A ring of 18 squares around 1/4 of a flux quantum

· A B C ·
D E F G H
I ○ ○ J K
L ○ ○ M N
O P Q R ·

A flux f = 1/4 threads the hole ○, and the lettered unit squares are field-free, with Neumann walls. Bound the lowest eigenvalue λ₁ of the continuum magnetic Laplacian.

Bounds, including those on the difference between two levels, are rounded outwards (lower ones down, upper ones up). Gaps and that difference come from the printed bounds.

For an upper bound, let ψ have constant modulus, and let its phase change only across the strips from the hole to the outside: I, L, P and Q of length 1; AE, BF, JK and MN of length 2. They add like resistors, to Σ1/length = 6, so λ₁ ≤ (π/2)²/(18×6) ≤ 0.0229.

From below, split ψ into its means on the squares and a remainder, which costs at least π². That gives 1/λ₁ ≤ 1/a + 1/π², where a is the lowest level of the squares' graph Laplacian, with the phase π/2 on OP. Less 0.0124, that matrix has these Gaussian pivots:

square | neighbours | diagonal | pivot
A | B E | 1.9876 | 1.988
B | A C F | 2.9876 | 2.484
C | B G | 1.9876 | 1.585
D | E I | 1.9876 | 1.988
E | A D F | 2.9876 | 1.854
F | B E G | 2.9876 | 1.635
G | C F H J | 3.9876 | 2.249
H | G K | 1.9876 | 1.543
I | D L | 1.9876 | 1.221
J | G K M | 2.9876 | 2.388
K | H J N | 2.9876 | 1.624
L | I O | 1.9876 | 1.145
M | J N R | 2.9876 | 2.375
N | K M | 1.9876 | 0.602
O | L P | 1.9876 | 1.078
P | O Q | 1.9876 | 1.060
Q | P R | 1.9876 | 1.044
R | M Q | 1.9876 | 0.0017

All 18 are positive, so a > 0.0124 and λ₁ ≥ 0.0123. On Crouzeix–Raviart triangles of diameter h:

h | edges | Liu's bound | linear Ritz | gap/Ritz | time
1 | 122 | 0.0137 | 0.0167 | 18% | 20 ms
1/2 | 460 | 0.0144 | 0.0157 | 8.3% | 40 ms
1/4 | 1784 | 0.01481 | 0.01528 | 3.1% | 80 ms
1/8 | 7024 | 0.01494 | 0.01514 | 1.3% | 0.4 s

Given Liu's bound on a higher level, Lehmann–Goerisch with quartic elements encloses two.

f | graph bound | given | λ₁ | λ₂ | strips' bound
1/12 | 0.00141 | λ₃ ≥ 0.314 | 0.001712 to 0.001713 | 0.2214 to 0.2215 | π²/3888 ≤ 0.00254
1/6 | 0.00563 | λ₃ ≥ 0.355 | 0.006795 to 0.006796 | 0.1883 to 0.1885 | π²/972 ≤ 0.0102
1/4 | 0.0123 | λ₃ ≥ 0.401 | 0.01503 to 0.01504 | 0.1567 to 0.1568 | π²/432 ≤ 0.0229
1/3 | 0.0213 | λ₃ ≥ 0.447 | 0.02585 to 0.02586 | 0.1288 to 0.1289 | π²/243 ≤ 0.0407
5/12 | 0.0308 | λ₃ ≥ 0.489 | 0.03737 to 0.03738 | 0.1069 to 0.1070 | 25π²/3888 ≤ 0.0635
1/2 | 0.0357 | λ₃ ≥ 0.511 | 0.04346 to 0.04347 | 0.09741 to 0.09743 | π²/108 ≤ 0.0914

At f = 1/2 they avoid crossing by 0.0539 to 0.0540, and the lower quartic state has these probabilities, in percent and uncertified (rounding makes the sum 99.9%):

   ·  7.4  8.2  8.7    ·
 4.4  6.4  7.9  8.5  8.7
 2.2    ○    ○  7.9  8.2
 0.5    ○    ○  6.4  7.4
<0.1  0.5  2.2  4.4    ·